XY network of six spins with a mode that stretches three bonds

With Pauli matrices X, Y, Z, and no cut-off on the quanta, whose energy is the unit,
H = h + a†a + gV(a + a†), g = 0.4,
h = −0.25(X₁X₂ + Y₁Y₂ + X₁X₄ + Y₁Y₄ + X₂X₃ + Y₂Y₃ + X₂X₅ + Y₂Y₅ + X₂X₆ + Y₂Y₆ + X₃X₄ + Y₃Y₄ + X₃X₆ + Y₃Y₆ + X₄X₅ + Y₄Y₅),
V = X₁X₂ + Y₁Y₂ + X₃X₆ + Y₃Y₆ + X₄X₅ + Y₄Y₅.
Enclose the lowest energy E.

Bounds are rounded outwards (lower ones down, upper ones up). Gaps come from the printed numbers.

h has the lowest level −2.497. With |A|² = A†A, dropping |a + gV|² leaves h − 0.16V² ≥ −7.462, where
V² = 6 − 2(Z₁Z₂ + Z₃Z₆ + Z₄Z₅) + 2(X₁X₂X₃X₆ + X₁X₂Y₃Y₆ + Y₁Y₂X₃X₆ + Y₁Y₂Y₃Y₆ + X₁X₂X₄X₅ + X₁X₂Y₄Y₅ + Y₁Y₂X₄X₅ + Y₁Y₂Y₄Y₅ + X₃X₄X₅X₆ + X₃Y₄Y₅X₆ + Y₃X₄X₅Y₆ + Y₃Y₄Y₅Y₆).
The bound ignores the commutators
C = [h, V] = 0.5i(X₁Z₂Y₃ − Y₁Z₂X₃ + Z₁X₂Y₄ − Z₁Y₂X₄ + X₁Z₂Y₅ − Y₁Z₂X₅ + X₁Z₂Y₆ − Y₁Z₂X₆ − X₁Z₄Y₅ + Y₁Z₄X₅ − X₂Y₃Z₆ − X₂Z₃Y₆ + Y₂X₃Z₆ + Y₂Z₃X₆ − X₂Y₄Z₅ + Y₂X₄Z₅ − X₃Z₄Y₅ + Y₃Z₄X₅ − Z₃X₄Y₆ + Z₃Y₄X₆),
D = [V, C] = 2(X₁X₄ + Y₁Y₄ + X₂X₃ + Y₂Y₃ + X₂X₅ + Y₂Y₅ + X₂X₆ + Y₂Y₆ + X₃X₄ + Y₃Y₄) − 2(X₁Z₂X₃Z₆ + X₁Z₂Z₃X₆ + Y₁Z₂Y₃Z₆ + Y₁Z₂Z₃Y₆ + X₁Z₂X₄Z₅ + Y₁Z₂Y₄Z₅ + Z₁X₂Z₄X₅ + Z₁Y₂Z₄Y₅ + Z₃Z₄X₅X₆ + Z₃Z₄Y₅Y₆),
C†C = 5 + 0.5(X₁X₃ + Y₁Y₃ − Z₁Z₃ − Z₁Z₆ − Z₂Z₃ + X₂X₄ + Y₂Y₄ − Z₂Z₆ + X₃X₅ + Y₃Y₅ − Z₃Z₅ − Z₄Z₆ + X₅X₆ + Y₅Y₆) − 2(Z₁Z₅ + Z₂Z₄) + X₃X₆ + Y₃Y₆ + 0.5(X₁X₂X₃X₄ + X₁Y₂X₃Y₄ − X₁Z₂X₃Z₄ − X₁Z₂Z₃X₄ + Y₁X₂Y₃X₄ + Y₁Y₂Y₃Y₄ − Y₁Z₂Y₃Z₄ − Y₁Z₂Z₃Y₄ + X₁Y₂X₃Y₆ + X₁Y₂Y₃X₆ + Y₁X₂X₃Y₆ + Y₁X₂Y₃X₆ + Z₁X₂Z₃X₆ + Z₁Y₂Z₃Y₆ + X₁Z₂Z₄X₅ + Y₁Z₂Z₄Y₅ + X₁X₂X₄X₆ + X₁Y₂Y₄X₆ + Y₁X₂X₄Y₆ + Y₁Y₂Y₄Y₆ − Z₁X₃X₄Z₆ − Z₁Y₃Y₄Z₆ − Z₁Z₃X₄X₆ − Z₁Z₃Y₄Y₆ + X₂X₃X₄X₅ + X₂Y₃X₄Y₅ + Y₂X₃Y₄X₅ + Y₂Y₃Y₄Y₅ − Z₂X₃Z₄X₅ − Z₂Y₃Z₄Y₅ + X₂X₃X₄X₆ + X₂X₃Y₄Y₆ + Y₂Y₃X₄X₆ + Y₂Y₃Y₄Y₆ − X₂Z₃Z₅X₆ − Y₂Z₃Z₅Y₆ − X₂Z₄X₅Z₆ − Y₂Z₄Y₅Z₆ − Z₂Z₄X₅X₆ − Z₂Z₄Y₅Y₆ + X₃X₄X₅X₆ + X₃X₄Z₅Z₆ + X₃Y₄X₅Y₆ + Y₃X₄Y₅X₆ + Y₃Y₄Y₅Y₆ + Y₃Y₄Z₅Z₆ + Z₃X₄Z₅X₆ + Z₃Y₄Z₅Y₆) + X₁X₂X₃X₆ − X₁X₂Z₃Z₆ + Y₁Y₂Y₃Y₆ − Y₁Y₂Z₃Z₆ + 2(X₁X₂X₄X₅ + X₁Y₂Y₄X₅ + Y₁X₂X₄Y₅ + Y₁Y₂Y₄Y₅ + Z₁Z₂Z₄Z₅) + 0.5(X₁X₂Y₃Z₄Y₅Z₆ + X₁X₂Z₃Z₄Y₅Y₆ − X₁Y₂X₃Z₄Y₅Z₆ − X₁Y₂Z₃Z₄Y₅X₆ − X₁Z₂X₃Z₄Y₅Y₆ + X₁Z₂Y₃Z₄X₅Y₆ − X₁Z₂Z₃X₄Y₅Y₆ + X₁Z₂Z₃Y₄Y₅X₆ − Y₁X₂Y₃Z₄X₅Z₆ − Y₁X₂Z₃Z₄X₅Y₆ + Y₁Y₂X₃Z₄X₅Z₆ + Y₁Y₂Z₃Z₄X₅X₆ + Y₁Z₂X₃Z₄Y₅X₆ − Y₁Z₂Y₃Z₄X₅X₆ + Y₁Z₂Z₃X₄X₅Y₆ − Y₁Z₂Z₃Y₄X₅X₆).

Eigenstates have ⟨[H, Va]⟩ = ⟨(C − V)a − gV²⟩ = 0. Adding cg times this and its adjoint turns the square into |a + g(1 − c)V − gcC|², and leaves h − g²[(1 + c²)V² − c(1 − c)D + c²C†C]. Its lowest level, a lower bound on E for any c, is at least −7.446 at c = 0.02, −7.442 at 0.03, −7.438 at 0.05, −7.467 at 0.1 and −7.546 at 0.15 (near the best of eleven values tried, 20 ms in all). For c = 0.05 the operator is
h − 0.1604V² + 0.0076D − 0.0004C†C.

The adiabatic bound works with the coordinate q = (a + a†)/2 instead. The zero-point energy of an oscillator of frequency κ gives a†a ≥ (1 − κ²)q² − (1 − κ)/2, and what is left can be minimized at each q. The lowest level of h + 0.8qV is concave in q, so it lies above its chords, and its slope is at most 4.8 in size. At q = −2.8, −2.4, …, 2.8 it is at least −15.061, −13.159, −11.265, −9.382, −7.519, −5.698, −3.974, −2.498, −1.482, −2.718, −4.477, −6.331, −8.216, −10.114, −12.019. With κ = 0.05 the worst piece is −1.795 + 4.735q + 0.9975q² − 0.475, at q ≈ −2.373, so E ≥ −7.890. A finer and wider grid gives −7.889 at κ = 0.05, and a coherent state at q = −2.4 gives E ≤ −7.398.

Ritz gives −3.952 with 1 quantum, −4.957 with 2, −6.180 with 4, −7.165 with 8 and −7.40417 with 16. From below, E ≥ x if every 64×64 pivot Fₙ = h + n − x − (n + 1)g²VFₙ₊₁⁻¹V is positive, where a completed square shows Fₙ ≥ n/2 for large n. With that and Ritz at 45 quanta, E is in [−7.4048262, −7.4048261] (0.2 s). Relative to the shift from h's level (≈ 4.91) the gaps are 1.2% (square), 0.68% (commutator) and 9.9% (adiabatic).

uncertified means | h | V² | D | C†C
lowest level at c = 0 | −1.88 | 34.87 | 6.29 | 17.90
at c = 0.05 | −1.84 | 35.12 | 5.58 | 17.94
Ritz state, with ⟨a†a⟩ ≈ 5.6 | −1.78 | 35.38 | 4.58 | 18.01

As g varies, with the lower bounds on the left:
g | square | commutator (c) | adiabatic (κ) | E | coherent state
0.1 | −2.715 | −2.702 (0.15) | −2.984 (0.55) | [−2.687, −2.686] | −2.671
0.2 | −3.499 | −3.466 (0.1) | −3.841 (0.2) | [−3.421, −3.420] | −3.392
0.3 | −5.069 | −5.040 (0.05) | −5.458 (0.1) | [−4.991, −4.990] | −4.975
0.4 | −7.462 | −7.438 (0.05) | −7.889 (0.05) | [−7.405, −7.404] | −7.398
0.6 | −14.555 | −14.543 (0.02) | −15.024 (0) | [−14.525, −14.524] | −14.515
0.8 | −24.594 | −24.588 (0.01) | −25.077 (0) | [−24.577, −24.576] | −24.574